Eight impenetrable particles of unequal masses

Point particles of masses 2, 6, 6, 6, 3, 6, 6 and 3 keep that order in a hard box of length 1. H = −Σ(1/mᵢ)∂ᵢ², and ψ vanishes at every contact, so this is a billiard in an 8-simplex. Bound its ground energy E, in units of π².

Bounds are rounded outwards (lower ones down, upper ones up). Percentages come from the printed bounds.

Equal masses m are free fermions with E = 204/m, and adding mass lowers E, so 34 ≤ E ≤ 102.

Let s₀, …, s₈ be the gaps. Their product φ is positive, and its local energy Hφ/φ, whose minimum is a lower bound (Barta), is 1/(s₀s₁) + 1/(3s₁s₂) + 1/(3s₂s₃) + 1/(3s₃s₄) + 2/(3s₄s₅) + 1/(3s₅s₆) + 1/(3s₆s₇) + 2/(3s₇s₈). Apply AM–GM with the weights (8, 3, 4, 3, 6, 4, 3, 7)/38. The resulting monomial is least at s = (8, 11, 7, 7, 9, 10, 7, 10, 7)/76, so π²E ≥ 8×38³/(7²⁸·8⁸·9⁹·10²⁰·11¹¹·16⁸·18¹⁵·21⁷·24⁸)^(1/38), or E ≥ 31.50.

Dropping the kinetic energy of every (k + 1)-th particle turns it into a wall that may stand anywhere. A block between walls costs e/length², and by Hölder the blocks together cost at least (Σ∛e)³. Unequal blocks are triangles and tetrahedra, certified by finite elements. Their e and all cube roots are rounded down.

k | frozen particles | blocks' masses and e | cost
1 | 1, 3, 5, 7 | (6) 1/6; (6) 1/6; (6) 1/6; (3) 1/3 | (0.550 + 0.550 + 0.550 + 0.693)³ ≥ 12.86
1 | 2, 4, 6, 8 | (2) 1/2; (6) 1/6; (3) 1/3; (6) 1/6 | (0.793 + 0.550 + 0.693 + 0.550)³ ≥ 17.29
2 | 1, 4, 7 | (6, 6) 5/6; (3, 6) 1.214; (3) 1/3 | (0.941 + 1.066 + 0.693)³ ≥ 19.68
2 | 2, 5, 8 | (2) 1/2; (6, 6) 5/6; (6, 6) 5/6 | (0.793 + 0.941 + 0.941)³ ≥ 19.14
2 | 3, 6 | (2, 6) 1.555; (6, 3) 1.214; (6, 3) 1.214 | (1.158 + 1.066 + 1.066)³ ≥ 35.61
3 | 1, 5 | (6, 6, 6) 7/3; (6, 6, 3) 3.054 | (1.326 + 1.450)³ ≥ 21.39
3 | 2, 6 | (2) 1/2; (6, 6, 3) 3.054; (6, 3) 1.214 | (0.793 + 1.450 + 1.066)³ ≥ 36.23
3 | 3, 7 | (2, 6) 1.555; (6, 3, 6) 2.964; (3) 1/3 | (1.158 + 1.436 + 0.693)³ ≥ 35.51
3 | 4, 8 | (2, 6, 6) 3.665; (3, 6, 6) 3.054 | (1.541 + 1.450)³ ≥ 26.75

Each particle moves in k of its k + 1 rows, so E ≥ 12.86 + 17.29 ≥ 30.15, E ≥ (19.68 + 19.14 + 35.61)/2 ≥ 37.21 and E ≥ (21.39 + 36.23 + 35.51 + 26.75)/3 ≥ 39.96. From above, try Πsᵃ, with a power a for each gap.

gap | adjacent Σ1/m | a | Σ(1/m)/(2a − 1) | mean s
s₀ | 1/2 | 3/2 | 1/4 | 4/34 = 0.118
s₁ | 1/2 + 1/6 = 2/3 | 3/2 | 1/3 | 4/34 = 0.118
s₂ | 1/6 + 1/6 = 1/3 | 5/4 | 2/9 | 3.5/34 = 0.103
s₃ | 1/6 + 1/6 = 1/3 | 5/4 | 2/9 | 3.5/34 = 0.103
s₄ | 1/6 + 1/3 = 1/2 | 3/2 | 1/4 | 4/34 = 0.118
s₅ | 1/3 + 1/6 = 1/2 | 3/2 | 1/4 | 4/34 = 0.118
s₆ | 1/6 + 1/6 = 1/3 | 5/4 | 2/9 | 3.5/34 = 0.103
s₇ | 1/6 + 1/3 = 1/2 | 3/2 | 1/4 | 4/34 = 0.118
s₈ | 1/3 | 5/4 | 2/9 | 3.5/34 = 0.103

With Σ(2a + 1) = 34 and the fourth column's sum, Dirichlet's integral gives π²E ≤ 33×32×(20/9)/4. A polynomial factor improves on it:

degree | terms | E ≤ | excess over 39.96 | time
0 | 1 | 59.45 | 49% | 10 ms
1 | 9 | 59.21 | 48% | 6 ms
2 | 45 | 54.10 | 35% | 10 ms
3 | 165 | 53.20 | 33% | 0.1 s

So 39.96 ≤ E ≤ 53.20, where the lower bound is that of k = 3. The last trial state has the mean gaps (0.115, 0.127, 0.103, 0.103, 0.117, 0.117, 0.102, 0.116, 0.100).